An electron in a layer with a Coulomb-like wall potential and a magnetic field: Temple and Lehmann bounds

In effective atomic units, H = −½ d²/dz² − 1/z + 18z² acts in the 1D continuum region 0 < z < 1, with ψ = 0 on both walls. A magnetic field B = 6 lies in the plane of the walls, and the momentum along them centres its parabola at z = 0. Enclose E, the lowest level.

Bounds, including intermediate ones, are rounded outwards (lower ones down, upper ones up). Gaps and percentages come from the printed numbers.

If E < ρ ≤ E₂, the second level, then (H − E)(H − ρ) ≥ 0. That gives Temple's E ≥ ⟨H⟩ − variance/(ρ − ⟨H⟩) whenever ⟨H⟩ < ρ. The term 18z² is at least 0. Removing the wall at z = 1 lowers every level, to the Coulomb level n = 2, so E₂ ≥ −1²/(2·2²) = −0.1250. A share 0.16 of the kinetic energy holds −1/z above its level n = 1, −0.5/0.16. The other 0.84 sees the empty cavity, whose second level exceeds 19.73, so E₂ ≥ 0.84·19.73 − 0.5/0.16 ≥ 13.44. The tangent 1/z ≤ (3/32)/z² + 8/3 turns the empty cavity's Bessel order 1/2 into 1/4. That function's second positive zero exceeds 5.906, so E₂ ≥ 5.906²/2 − 8/3 ≥ 14.77. Rounding down, take ρ = 14.

Put z = x and write ψ = f(x). On 0 < x < 1,
  Hf = [−x f″ − (2 − 36x³)f]/(2x).
The measure is dx, and f needs f(0) = 0 and f(1) = 0. The first three basis functions are
  f₁ = x − x²,  Hf₁ = x + 18x³ − 18x⁴
  f₂ = x² − x³,  Hf₂ = −1 + 2x + x² + 18x⁴ − 18x⁵
  f₃ = x³ − x⁴,  Hf₃ = −3x + 5x² + x³ + 18x⁵ − 18x⁶
i, j | ⟨fᵢ, fⱼ⟩ | ⟨fᵢ, Hfⱼ⟩ | ⟨Hfᵢ, Hfⱼ⟩
1, 1 | 1/30 | 107/420 | 296/105
1, 2 | 1/60 | 11/70 | 1039/420
2, 2 | 1/105 | 17/140 | 6187/2310
1, 3 | 1/105 | 11/105 | 3219/1540
2, 3 | 1/168 | 19/210 | 3737/1540
3, 3 | 1/252 | 677/9240 | 73831/30030

Alone, f₁ has ⟨H⟩ = 107/14 ≈ 7.643 and variance 26.16. Subtracting 26.16/6.357 ≈ 4.115 gives E ≥ 3.52.
The 2×2 secular equation 7ε² − 218ε + 1101 = 0 has roots 6.3420 and 24.801 (rounded up), so E ≤ 6.3420. Lehmann's vector, which maximizes the Temple bound, is near
  f = 3f₁ − 2f₂ = 3x − 5x² + 2x³,
  Hf = 2 − x − 2x² + 54x³ − 90x⁴ + 36x⁵,
with ⟨H⟩ = 375/58 ≈ 6.4655 and variance 4.536. Subtracting 4.536/7.535 ≈ 0.6020 gives E ≥ 5.863.
The 3×3 secular equation 22ε³ − 1847ε² + 38736ε − 176982 = 0 has roots 6.3418, 23.399 and 54.215 (rounded up), so E ≤ 6.3418. Lehmann's vector is near
  f = 4f₁ − 2f₂ − f₃ = 4x − 6x² + x³ + x⁴,
  Hf = 2 + 3x − 7x² + 71x³ − 108x⁴ + 18x⁵ + 18x⁶,
with ⟨H⟩ = 45591/7106 ≈ 6.4158 and variance 4.401. Subtracting 4.401/7.584 ≈ 0.5803 gives E ≥ 5.835.

More polynomials close the gap, which is given relative to Δ = E₂ − E ≈ 16.2:
functions | Ritz upper | Temple with Ritz's vector | Lehmann lower | gap/Δ | seconds
1 | 7.7 | 3.5 | 3.5 | 0.26 | 0.002
2 | 6.35 | 5.59 | 5.86 | 0.030 | 0.003
3 | 6.35 | 5.59 | 5.89 | 0.028 | 0.003
4 | 6.305 | 6.278 | 6.291 | 8.6e-4 | 0.005
6 | 6.30341 | 6.30205 | 6.30280 | 3.8e-5 | 0.007
8 | 6.3033901 | 6.3033835 | 6.3033876 | 1.5e-7 | 0.01
11 | 6.303390055488 | 6.303390055401 | 6.303390055462 | 1.6e-12 | 0.02

The lower bound that each floor gives, with three functions (the last is min Hψ/ψ for a polynomial with one node):
floor | ρ | Lehmann
free atom | −0.125 | no bound
shared kinetic energy | 13.44 | 5.850
inverse-square tangent | 14.77 | 5.950
local energy | 22.5 | 6.273
At ρ = 14, raising the lower bound from 5.89 to 6.303390055462 closes 90% of the 3-function gap.

The lowest level of H + gz is concave in g, with slope ⟨z⟩. Local-energy bounds put it above 6.343347 at g = 0.1, above 6.263397 at g = −0.1 and below 6.303391 at g = 0. The two chords give 0.39956 ≤ ⟨z⟩ ≤ 0.39994.